Symmetry sectors of the spin-1/2 XXZ model on a graph of six sites and eight bonds

The bonds ⟨ij⟩ are 1–2, 1–3, 2–3, 2–4, 3–5, 4–5, 4–6, 5–6. H = Σ J [SᵢˣSⱼˣ + SᵢʸSⱼʸ + Δ SᵢᶻSⱼᶻ], in the sector whose total Sᶻ is N below its maximum. Enclose the lowest eigenvalue E₀, and find its symmetry, for
  (a) N = 3; J = 4; Δ = 1
  (b) N = 3; J = 16 on 2–3, 4–5, 4 on 2–4, 3–5 and 8 elsewhere; Δ = 0

Bounds are rounded outwards (lower ones down, upper ones up).

(a) Split the 20 states by their signs under the site swap (1 6)(2 4)(3 5), the site swap (1 6)(2 5)(3 4) and ↑ ↔ ↓. In a sector, the amplitudes of a few configurations fix the rest, and each row below gives Hψ at one of them.

Sector (+ + +), on ↓↓↓↑↑↑, ↓↓↑↓↑↑, ↓↓↑↑↓↑, ↓↓↑↑↑↓, ↓↑↑↓↓↑: [[4, 0, 4, 0, 0], [0, 0, 4, 4, 0], [2, 4, −4, 4, 2], [0, 2, 2, 2, 2], [0, 0, 4, 8, −4]]. Its characteristic polynomial is x⁵ + 2x⁴ − 88x³ − 128x² + 1408x + 1024 = (x − 8)(x⁴ + 10x³ − 8x² − 192x − 128). At x = −8.5 − u, x⁴ + 10x³ − 8x² − 192x − 128 is u⁴ + 24u³ + 170.5u² + 345u + 4.8125, which has no zero for u ≥ 0, and at x = −8.4 it has the other sign, −28.0064. The factor x − 8 vanishes at 8. So the lowest root lies between −8.5 and −8.4.

Sector (+ + −), on ↓↓↑↑↑↓: one level, 2.

Sector (+ − +), on ↓↓↑↑↓↑, ↓↓↑↑↑↓: [[−4, 4], [2, −2]]. Each diagonal entry, less the sizes of the rest of its row, gives the start of a Gershgorin disc: −8, −4. So no level is below −8.

Sector (+ − −), on ↓↓↑↓↑↑, ↓↓↑↑↑↓: [[0, 4], [2, −2]]. Gershgorin's discs start at −4, −4. So no level is below −4.

Sector (− + +), on ↓↓↑↓↑↑, ↓↓↑↑↑↓: [[0, 4], [2, −6]]. Gershgorin's discs start at −4, −8. So no level is below −8.

Sector (− + −), on ↓↓↑↑↓↑, ↓↓↑↑↑↓: [[−4, 4], [2, −6]]. Gershgorin's discs start at −8, −8. So no level is below −8.

Sector (− − +), on ↓↓↑↑↑↓: one level, −2.

Sector (− − −), on ↓↓↓↑↑↑, ↓↓↑↓↑↑, ↓↓↑↑↓↑, ↓↓↑↑↑↓, ↓↑↑↓↓↑: [[4, 0, 4, 0, 0], [0, 0, 4, 4, 0], [2, 4, −4, 4, 2], [0, 2, 2, −2, −2], [0, 0, 4, −8, −4]]. Its polynomial is x⁵ + 6x⁴ − 72x³ − 192x² + 1152x = x(x − 6)(x³ + 12x² − 192). At x = −10.13 − u, x³ + 12x² − 192 is −(u³ + 18.39u² + 64.7307u + 0.106…), and at x = −10.12 it is about 0.54. The factor x vanishes at 0 and x − 6 vanishes at 6. So the lowest root lies between −10.13 and −10.12.

So −10.13 ≤ E₀ ≤ −10.12, in sector (− − −). Every level of the other sectors is at least 1.62 higher. A bound from the fully symmetric sector alone would have been false.

(b) Split the 20 states by their signs under the site swap (1 6)(2 4)(3 5), the site swap (1 6)(2 5)(3 4) and ↑ ↔ ↓.

Sector (+ + +), on ↓↓↓↑↑↑, ↓↓↑↓↑↑, ↓↓↑↑↓↑, ↓↓↑↑↑↓, ↓↑↑↓↓↑: [[0, 0, 4, 0, 0], [0, 0, 16, 8, 0], [2, 16, 0, 8, 2], [0, 4, 4, 10, 4], [0, 0, 4, 16, 0]]. Its polynomial is x⁵ − 10x⁴ − 400x³ + 1440x² + 13312x = x(x⁴ − 10x³ − 400x² + 1440x + 13312). At x = −16.53 − u, x⁴ − 10x³ − 400x² + 1440x + 13312 is u⁴ + 76.12u³ + 1735.3454u² + 11599.91…u + 39.75…, and at x = −16.52 it is about −76.08. The factor x vanishes at 0. So the lowest root lies between −16.53 and −16.52.

Sector (+ + −), on ↓↓↑↑↑↓: one level, 10.

Sector (+ − +), on ↓↓↑↑↓↑, ↓↓↑↑↑↓: [[0, 8], [4, −6]]. Gershgorin's discs start at −8, −10. So no level is below −10.

Sector (+ − −), on ↓↓↑↓↑↑, ↓↓↑↑↑↓: [[0, 8], [4, −6]]. Gershgorin's discs start at −8, −10. So no level is below −10.

Sector (− + +), on ↓↓↑↓↑↑, ↓↓↑↑↑↓: [[0, 8], [4, −10]]. Gershgorin's discs start at −8, −14. So no level is below −14.

Sector (− + −), on ↓↓↑↑↓↑, ↓↓↑↑↑↓: [[0, 8], [4, −10]]. Gershgorin's discs start at −8, −14. So no level is below −14.

Sector (− − +), on ↓↓↑↑↑↓: one level, 6.

Sector (− − −), on ↓↓↓↑↑↑, ↓↓↑↓↑↑, ↓↓↑↑↓↑, ↓↓↑↑↑↓, ↓↑↑↓↓↑: [[0, 0, 4, 0, 0], [0, 0, 16, 8, 0], [2, 16, 0, 8, 2], [0, 4, 4, 6, −4], [0, 0, 4, −16, 0]]. Its polynomial is x⁵ − 6x⁴ − 400x³ + 864x² + 21504x = x(x⁴ − 6x³ − 400x² + 864x + 21504). At x = −16.57 − u, x⁴ − 6x³ − 400x² + 864x + 21504 is u⁴ + 72.28u³ + 1545.6494u² + 9020.32…u + 44.68…, and at x = −16.56 it is about −45.36. The factor x vanishes at 0. So the lowest root lies between −16.57 and −16.56.

So −16.57 ≤ E₀ ≤ −16.56, in sector (− − −). Every level of the other sectors is at least 0.03 higher. A bound from the fully symmetric sector alone would have been false.